The mean repulsion in the lowest ⁴S level of Si¹¹⁺, from bounds on energies

Si¹¹⁺ has three electrons around a clamped point nucleus of charge Z = 14. In the continuum, H = Σᵢ(pᵢ²/2 − 14/rᵢ) + Σᵢ<ⱼ 1/rᵢⱼ hartree. The sector ⁴S has spin 3/2, L = 0 and even parity, with multiplets at E₁ ≤ E₂ ≤ …. Enclose the mean of A = Σᵢ<ⱼ 1/rᵢⱼ in the exact state at E₁.

Bounds are rounded outwards (lower ones down, upper ones up), with the last percentage rounded down. Widths and that percentage come from the printed numbers.

Let E(s) be the lowest ⁴S level of H + sA. Using the exact state as a trial function for it gives E(s) ≤ E₁ + s⟨A⟩. So an upper bound on E₁ and a lower bound on E(s) confine ⟨A⟩, from below if s > 0 and from above if s < 0. With 300 Gaussians exp(−Σ aᵢⱼ rᵢ·rⱼ), projected on ⁴S, E₁ ≤ −128.57610. That state has ⟨A⟩ = 4.6691, which isn't a bound. A separate calculation gives E₁ ≥ −128.577 and E₂ ≥ −127.687.

The free step is s = −1, where the sector begins with 1s2s3s and 1s2p3p at −133.389. It gives ⟨A⟩ ≤ 4.813. For comparison, unscreened orbitals (93.8% 1s2s3s and 6.2% 1s2p3p) have 0.3539Z = 4.955.

Smaller steps need Temple's inequality, and so a lower bound ρ on the second level of H + sA. For s > 0, A ≥ 0 lets ρ stay at −127.687. For s < 0, H + sA = (1 − |s|)H + |s|(H − A), so ρ = −127.687(1 − |s|) − 133.389|s| will do. We reoptimize the Gaussians for each s, and use the form of the inequality that weights the residual by inverse kinetic energy, in ball arithmetic. The sixth column is the width of E(s)'s enclosure divided by the size of s.
s | ρ | E(s) ≤ | E(s) ≥ | ⟨A⟩ | width per step | seconds
−0.1 | −128.258 | −129.04446 | −129.04725 | ≤ 4.7115 | 0.028 | 14
−0.03 | −127.859 | −128.71630 | −128.71905 | ≤ 4.7650 | 0.092 | 13
−0.01 | −127.745 | −128.62281 | −128.62546 | ≤ 4.936 | 0.27 | 12
−0.003 | −127.705 | −128.59011 | −128.59273 | ≤ 5.544 | 0.87 | 12
0.003 | −127.687 | −128.56209 | −128.56474 | ≥ 3.786 | 0.88 | 13
0.01 | −127.687 | −128.52942 | −128.53217 | ≥ 4.393 | 0.28 | 13
0.03 | −127.687 | −128.43616 | −128.43925 | ≥ 4.561 | 0.10 | 12
0.1 | −127.687 | −128.11064 | −128.11568 | ≥ 4.6042 | 0.050 | 14

The best steps are 0.1 and −0.1, so 4.6042 ≤ ⟨A⟩ ≤ 4.7115, a width of 2.3% of 4.6691. At s = 0 the same inequality gives E₁ ≥ −128.57871, a width of only 0.0026. The upper bounds at s = 0 and ±0.1 bend as −0.15s², so a step costs about 0.15|s| + 0.0026/|s|. That is least at |s| = 0.13, where the two sides add up to 0.079, against the actual 0.11.

With −128.577 ≤ E₁ ≤ −128.57610, the virial theorem 2E₁ = ⟨A⟩ − 14⟨Σ1/rᵢ⟩ puts ⟨Σ1/rᵢ⟩ in [18.6968, 18.7047], against 19.06 without repulsion. By Jensen's inequality the mean distance between two electrons is at least 3/4.7115 ≥ 0.636, and the trial state's is 0.916. The unscreened 4.955 is at least 5.1% too high.